Order of two Bloch levels at A in a tetragonal lattice with space group P4/mmm

A particle in the infinite continuum has H = −∇² + V, with

V = 0.5 C₁ − 0.8 C₂ − 0.8 C₃
C₁ = cos x + cos y
C₂ = cos z
C₃ = cos x cos z + cos y cos z

The coordinates are the phases bᵢ·r of the cell's reciprocal basis, so ∇² = ∂x² + ∂y² + 1.5∂z², with energies in units of ħ²b₁²/2m. Reciprocal vectors G = (h, j, l) have integer entries, and |G|² = h² + j² + 1.5l².

At Bloch vector k = (1/2, 1/2, 1/2), sector A is even under (x, y, z) → (x, −y, z), and odd under (−x, y, z) and (x, y, −z). Sector B is even under (−y, −x, z) and (x, −y, z), and odd under (y, x, −z). Bound their lowest levels, E_A and E_B, and Δ = E_B − E_A.

Bounds are rounded outwards (lower ones down, upper ones up). Percentages, and bounds on Δ for this V, come from the printed numbers.

Term by term V ≥ −(0.5×2 + 0.8×1 + 0.8×2) = −3.4, and subdividing the cell proves V ≥ v = −1.81.

Sector A has symmetrized waves of kinetic energy 0.875, 2.875, 2.875, …, of which ten are needed.

function | kinetic energy t | mean square
f₁ = sin(x/2) cos(y/2) sin(z/2) | 0.875 | 1/8
f₂ = sin(3x/2) cos(y/2) sin(z/2) | 2.875 | 1/8
f₃ = sin(x/2) cos(3y/2) sin(z/2) | 2.875 | 1/8
f₄ = sin(x/2) cos(y/2) sin(3z/2) | 3.875 | 1/8
f₅ = sin(3x/2) cos(3y/2) sin(z/2) | 4.875 | 1/8
f₆ = sin(3x/2) cos(y/2) sin(3z/2) | 5.875 | 1/8
f₇ = sin(x/2) cos(3y/2) sin(3z/2) | 5.875 | 1/8
f₈ = sin(5x/2) cos(y/2) sin(z/2) | 6.875 | 1/8
f₉ = sin(3x/2) cos(3y/2) sin(3z/2) | 7.875 | 1/8
f₁₀ = sin(5x/2) cos(y/2) sin(3z/2) | 9.875 | 1/8

C₁f₁ = (1/2) f₂ + (1/2) f₃
C₂f₁ = −(1/2) f₁ + (1/2) f₄
C₃f₁ = −(1/4) f₂ − (1/4) f₃ + (1/4) f₆ + (1/4) f₇
Vf₁ = 0.4 f₁ + 0.45 f₂ + 0.45 f₃ − 0.4 f₄ − 0.2 f₆ − 0.2 f₇
C₁f₂ = (1/2) f₁ + (1/2) f₂ + (1/2) f₅ + (1/2) f₈
C₂f₂ = −(1/2) f₂ + (1/2) f₆
C₃f₂ = −(1/4) f₁ − (1/4) f₂ + (1/4) f₄ − (1/4) f₅ + (1/4) f₆ − (1/4) f₈ + (1/4) f₉ + (1/4) f₁₀
Vf₂ = 0.45 f₁ + 0.85 f₂ − 0.2 f₄ + 0.45 f₅ − 0.6 f₆ + 0.45 f₈ − 0.2 f₉ − 0.2 f₁₀

So f₁ has energy θ = 0.875 + 0.4 = 1.275, and squared couplings (after normalization) w₂ = 0.45² = 0.2025, w₃ = 0.45² = 0.2025, w₄ = 0.4² = 0.16, w₆ = 0.2² = 0.04 and w₇ = 0.2² = 0.04. Orthogonal to f₁ and f₂, H ≥ t + v ≥ 2.875 − 1.81 = 1.065. So E = 0.629 is a lower bound if the Schur complement of H − E on f₁ and f₂ is nonnegative. Each other function lowers that by at most the product of its couplings over t + v − E, which leaves 1/8 × [[a, b], [b, c]], with
a = 0.646 − 0.2025/0.436 − 0.16/1.436 − 0.08/3.436 ≥ 0.0468
c = 3.096 − 0.04/1.436 − 0.2025/2.436 − 0.36/3.436 − 0.2025/4.436 − 0.04/5.436 − 0.04/7.436 ≥ 2.8218
|b| = |0.45 − 0.08/1.436 − 0.12/3.436| ≤ 0.3594
As a > 0 and ac ≥ b², E_A ≥ 0.629. From above, f₁ + u f₂ has energy (1.275 + 0.9 u + 3.725 u²)/(1 + u²), and u = −0.18 gives E_A ≤ 1.195.

Sector B starts at t = 0.875, 2.875, 3.875, …, of which six are needed.

function | t | mean square
g₁ = cos(x/2) cos(y/2) sin(z/2) | 0.875 | 1/8
g₂ = cos(3x/2) cos(y/2) sin(z/2) + cos(x/2) cos(3y/2) sin(z/2) | 2.875 | 1/4
g₃ = cos(x/2) cos(y/2) sin(3z/2) | 3.875 | 1/8
g₄ = cos(3x/2) cos(y/2) sin(3z/2) + cos(x/2) cos(3y/2) sin(3z/2) | 5.875 | 1/4
g₅ = cos(x/2) cos(y/2) sin(5z/2) | 9.875 | 1/8
g₆ = cos(3x/2) cos(y/2) sin(5z/2) + cos(x/2) cos(3y/2) sin(5z/2) | 11.875 | 1/4

C₁g₁ = g₁ + (1/2) g₂
C₂g₁ = −(1/2) g₁ + (1/2) g₃
C₃g₁ = −(1/2) g₁ − (1/4) g₂ + (1/2) g₃ + (1/4) g₄
Vg₁ = 1.3 g₁ + 0.45 g₂ − 0.8 g₃ − 0.2 g₄
C₁g₃ = g₃ + (1/2) g₄
C₂g₃ = (1/2) g₁ + (1/2) g₅
C₃g₃ = (1/2) g₁ + (1/4) g₂ + (1/2) g₅ + (1/4) g₆
Vg₃ = −0.8 g₁ − 0.2 g₂ + 0.5 g₃ + 0.25 g₄ − 0.8 g₅ − 0.2 g₆

Here θ = 0.875 + 1.3 = 2.175, and w₂ = 0.45²×2 = 0.405, w₃ = 0.8² = 0.64 and w₄ = 0.2²×2 = 0.08. Keeping g₁ and g₃, with E = 0.76 below 2.875 − 1.81:
a = 1.415 − 0.405/0.305 − 0.08/3.305 ≥ 0.062
c = 3.615 − 0.08/0.305 − 0.125/3.305 − 0.64/7.305 − 0.08/9.305 ≥ 3.218
|b| = |−0.8 + 0.18/0.305 + 0.1/3.305| ≤ 0.18
As a > 0 and ac ≥ b², E_B ≥ 0.76. From above, g₁ + u g₃ has energy (2.175 − 1.6 u + 4.375 u²)/(1 + u²), and u = 0.33 gives E_B ≤ 1.92.

So far −0.435 ≤ Δ ≤ 1.291, which leaves the order open. Now let P project on a sector's n functions of least kinetic energy, listed above or not. Ritz's upper bound ignores the rest. Schur's lower bound keeps the couplings to them, but lowers V to −1.81 among them. Aronszajn's lowers W = V + 1.81 ≥ 0 to WP(PWP)⁻¹PW, and also bounds the second level, which Temple's inequality needs.

sector | n | Ritz (upper) | Schur | Aronszajn | Temple | (upper − best lower)/splitting | time
A | 1 | 1.28 | 0.47 | 0.59 | no bound | 96% | 13 ms
A | 3 | 1.09 | 0.96 | 0.97 | 0.89 | 17% | 15 ms
A | 7 | 1.0377 | 1.0306 | 1.0310 | 1.0182 | 0.93% | 20 ms
A | 19 | 1.032765 | 1.032740 | 1.032740 | 1.032601 | 0.0035% | 24 ms
A | 46 | 1.03274379 | 1.03274370 | 1.03274370 | 1.03274283 | 1.2×10⁻⁵% | 25 ms
B | 1 | 2.18 | 0.66 | 0.83 | no bound | 187% | 10 ms
B | 3 | 1.773 | 1.731 | 1.737 | 1.675 | 5.0% | 15 ms
B | 7 | 1.7601 | 1.7518 | 1.7523 | 1.7283 | 1.1% | 19 ms
B | 16 | 1.754164 | 1.754123 | 1.754124 | 1.753788 | 0.0055% | 16 ms
B | 37 | 1.75412895 | 1.75412888 | 1.75412888 | 1.75412788 | 9.7×10⁻⁶% | 24 ms

Hence 0.72138509 ≤ Δ ≤ 0.72138525, and A is lower. Among all the levels at this k (uncertified), E_A is shared by bands 6 and 7 and E_B is band 8.

First-order perturbation theory gives Δ = 0.9. Second order gives 1.275 − 0.405/2 − 0.16/3 − 0.08/5 ≈ 1.003 for A, which is provably too low, by about 4.1% of |Δ|. For B it gives 2.175 − 0.405/2 − 0.64/3 − 0.08/5 ≈ 1.743, which is provably too low, by about 1.5% of |Δ|.

With λV in place of V, the two unrounded second-order sums predict Δ ≈ 0.9 λ − 0.16 λ².

λ | predicted | certified Δ
−1 | −1.06 | [−0.971, −0.970]
0.25 | 0.215 | [0.214, 0.215]
0.5 | 0.410 | [0.405, 0.406]
1 | 0.740 | [0.721, 0.722]
2 | 1.16 | [1.20, 1.21]
4 | 1.04 | [2.07, 2.08]